Bounds on the spin states of a ligand-bridged pair of spin-1 ions, with a hole

The cluster has five orbitals and five electrons, with model parameters in eV:
- ions A and B: orbitals d₁ and d₂ at ε = −1; U = 3, J = 0.5
- ligand L: orbital p at ε = −4; U = 4
Each atom has Σ εᵢnᵢ + U Σ nᵢ↑nᵢ↓, plus Kanamori's (U − 5J/2)nᵢnⱼ − 2J Sᵢ·Sⱼ + J(c†ᵢ↑c†ᵢ↓cⱼ↓cⱼ↑ + h.c.) for each pair of its orbitals. The hopping −t Σσ (c†ᵢσ cⱼσ + h.c.) has t = 0.6 for A(d₁)–L(p) and B(d₁)–L(p).

E(S) is this finite model's lowest energy with total spin S, measured from −5.5 eV, the rounded minimum without hopping. Which spin is lowest, and how much of the Hilbert space does a proof need?

Bounds are rounded outwards (lower ones down, upper ones up, after a tiny safety margin that can shift even round values). Unless stated otherwise, differences and percentages come from the printed numbers, and those marked ≤ are rounded up.

Write n(s) for an atom with n electrons and spin s. The atomic multiplets used below are
- A and B: 1(1/2) at −1; 2(1) at −0.5; 2(0) at 0.5; 3(1/2) at 3.5
- L: 0(0) at 0; 1(1/2) at −4; 2(0) at −4

Sort the states of spin S into classes by the multiplet on each atom, merging classes that differ by a symmetry of the bond pattern. If a state's parts have lengths xₖ, then ⟨H⟩ ≥ Σ fₖxₖ² − 2Σ τₖₗxₖxₗ, where fₖ is class k's atomic energy and τₖₗ, for l < k, is the norm of the hopping between two classes. So this comparison matrix's lowest eigenvalue bounds E(S) from below. H also conserves the parity of the electron count in each of {A(d₁), L(p), B(d₁)}, A(d₂) and B(d₂), so each parity sector can have its own matrix, and E(S) is at least the least of their bounds. Numerically a lowest state lies in (odd, odd, odd) for S = 1/2 and 3/2. There the matrix has eight classes for S = 1/2 and five classes for S = 3/2.

class | A L B | f | τ to earlier rows, S = 1/2 | τ to earlier rows, S = 3/2 | x² at the bound, S = 3/2 | true weight
1 | 2(1) 2(0) 1(1/2) | 0 | – | – | 0.613 | 0.613
2 | 2(1) 1(1/2) 2(1) | 0.5 | 0.849 to 1 | 0.949 to 1 | 0.348 | 0.348
3 | 2(0) 2(0) 1(1/2) | 1 | – | no such state | – | –
4 | 2(1) 1(1/2) 2(0) | 1.5 | 0.424 to 1, 0.735 to 3 | 0.424 to 1 | 0.023 | 0.023
5 | 2(0) 1(1/2) 2(0) | 2.5 | 0.600 to 3 | no such state | – | –
6 | 3(1/2) 1(1/2) 1(1/2) | 4 | 0.600 to 1, 0.600 to 3 | 0.600 to 1 | 0.011 | 0.011
7 | 3(1/2) 0(0) 2(1) | 8.5 | 0.849 to 2, 0.424 to 4, 0.600 to 6 | 0.949 to 2, 0.424 to 4, 0.600 to 6 | 0.005 | 0.005
8 | 3(1/2) 0(0) 2(0) | 9.5 | 0.735 to 4, 0.600 to 5, 0.600 to 6 | no such state | – | –

With their entries unrounded, the matrices' lowest eigenvalues are at least −0.8075 and −0.8779. Next, keep all states below a cut in f. Alone they give an upper bound. Keeping their coupling to the rest, whose own block is replaced by floors from its comparison matrix, gives a lower bound. For S = 3/2 the cuts keep 6, 12, 20 and 24 of 24 states. The last row is a verified diagonalization, and the others took 0.2 s in all.

method | E(1/2) | E(3/2)
classes by charge alone | ≥ −0.974 | ≥ −0.917
classes by multiplet | ≥ −0.865 | ≥ −0.917
classes by multiplet and parity | ≥ −0.808 | ≥ −0.878
cut at 1 eV | [−0.808, −0.634] | [−0.878, −0.731]
cut at 3 eV | [−0.792, −0.697] | [−0.878, −0.781]
cut at 6 eV | [−0.788, −0.746] | [−0.878, −0.829]
cut at 10 eV | [−0.788, −0.787] | [−0.878, −0.877]
all states | [−0.7876, −0.7875] | [−0.8779, −0.8778]

For S = 3/2 the multiplet bound in the sector shown is tight to 10⁻⁶ eV before rounding. The ground state is a quartet, as the same diagonalization puts the spins not shown at or above 0.49 eV, and the doublet is 90.2 to 90.4 meV higher. Given its upper bound, the rows down to classes by multiplet already exclude the other spin shown.

With every hopping scaled, the bound by multiplet and parity and a numerical eigenvector give these brackets.

factor | E(1/2) | E(3/2) | width/|E(3/2)|
0.25 | [−0.09011, −0.08990] | [−0.10653, −0.10652] | ≤0.01%
0.5 | [−0.2879, −0.2857] | [−0.32871, −0.32870] | ≤0.01%
1.5 | [−1.431, −1.365] | [−1.49293, −1.49292] | ≤0.01%
2 | [−2.135, −1.995] | [−2.15078, −2.15077] | ≤0.01%